Two-photon Rabi model with a Kerr term: can a converged truncation be trusted?

A doublet (σz = ±1, σ₊ = σ₋† = |↑⟩⟨↓|) couples to an untruncated oscillator a. In units of a's quantum,
H = a†a + 4σz + 0.0005a†²a² + 0.6(a² + a†²)(σ₊ + σ₋).
Among the states that H connects to |0,↓⟩ (no quanta), the lowest level seems to settle when a few are kept. Is that plateau the sector's ground energy?

Bounds are rounded outwards (lower ones down, upper ones up). Gaps and percentages come from the printed numbers.

a²σ₊ annihilates |0,↓⟩, and a†²σ₊ and a†²σ₋ alternately generate |0,↓⟩, |2,↑⟩, |4,↓⟩, |6,↑⟩, |8,↓⟩, …. In this chain d(n) = ⟨n|H|n⟩ and β(n) = ⟨n−1|H|n⟩², counting sites from 0.
|4j,↓⟩: d(2j) = 4j − 4 + 0.0005(4j)(4j−1) = 0.008j² + 3.998j − 4, β(2j) = 0.36(4j)(4j−1).
|4j+2,↑⟩: d(2j+1) = (4j+2) + 4 + 0.0005(4j+2)(4j+1) = 0.008j² + 4.006j + 6.001, β(2j+1) = 0.36(4j+2)(4j+1).
Thus d = −4, 6.001, 0.006, 10.015, 4.028, 14.045, 8.066, 18.091, … and β = 0, 0.72, 4.32, 10.8, 20.16, 32.4, 47.52, 65.52, ….

Cut after sites 1, 2, 3, 4, 6 and 8, the chain gives the upper bounds −4.071481, −4.079791, −4.081981, −4.082607, −4.082962 and −4.083052.

Further along, a flat wave of alternating sign has about this energy:
n | (d(n) + d(n+1))/2 | β(n+1) | β(n+2) | mean d minus both √β
2 | 5.0105 | 10.8 | 20.16 | −2.77
4 | 9.0365 | 32.4 | 47.52 | −3.55
10 | 21.2105 | 166.32 | 198.72 | −5.78
20 | 41.8205 | 619.92 | 681.12 | −9.18
40 | 84.2405 | 2391.12 | 2509.92 | −14.8
100 | 221.1005 | 14616.72 | 14908.32 | −21.9
200 | 481.2005 | 58032.72 | 58612.32 | −1.80
400 | 1121.4005 | 231264.72 | 232420.32 | 158

For any weight q > 0, a link can lower the energy by at most qψ(n)² + (β/q)ψ(n−1)², by a completed square. So H ≥ diag R, with R(n) = d(n) − q(n) − β(n+1)/q(n+1) and q(0) = 0. The weights q(2j) = 0.6(4j) and q(2j+1) = 0.625(4j+2) give
R(2j) = 0.008j² + 3.998j − 4 − 0.6(4j) − 0.576(4j+1) = 0.008j² − 0.706j − 4.576,
R(2j+1) = 0.008j² + 4.006j + 6.001 − 0.625(4j+2) − 0.6(4j+3) = 0.008j² − 0.894j + 2.951.
So the lowest energy is E ≥ R(113) = −22.025.

Now keep up to 153 sites exact. For the tail, q(2j) = 0.625(4j) and q(2j+1) = 0.64(4j+2) give
R(2j) = 0.008j² + 3.998j − 4 − 0.625(4j) − 0.5625(4j+1) = 0.008j² − 0.752j − 4.5625,
R(2j+1) = 0.008j² + 4.006j + 6.001 − 0.64(4j+2) − 0.576(4j+3) = 0.008j² − 0.858j + 2.993.
Positive Schur pivots on those sites prove each lower bound. With S = d(0) − E ≈ 16.2:
last site kept | lower (pivots) | upper (chain cut there) | gap/S | time
19 | −22.3 (tail) | −5.0 | 1.1 | 6 ms
37 | −22.3 (tail) | −9.7 | 0.78 | 8 ms
61 | −22.24 (tail) | −14.83 | 0.46 | 10 ms
89 | −22.24 (tail) | −18.57 | 0.23 | 10 ms
120 | −20.67 (tail) | −20.12 | 0.034 | 10 ms
152 | −20.24453 | −20.24439 | 8.6e-6 | 20 ms
(tail): set by the least R further out.

So the plateau is misleading: E lies at least 16.16 below −4.083052. The last trial state peaks on site 98, |196,↓⟩, with ⟨a†a⟩ ≈ 199 and ⟨σz⟩ ≈ −0.017, where the chain cut after site 8 has ⟨a†a⟩ ≈ 0.0426 and ⟨σz⟩ ≈ −0.980 (uncertified). The first bound is short by 11% of S.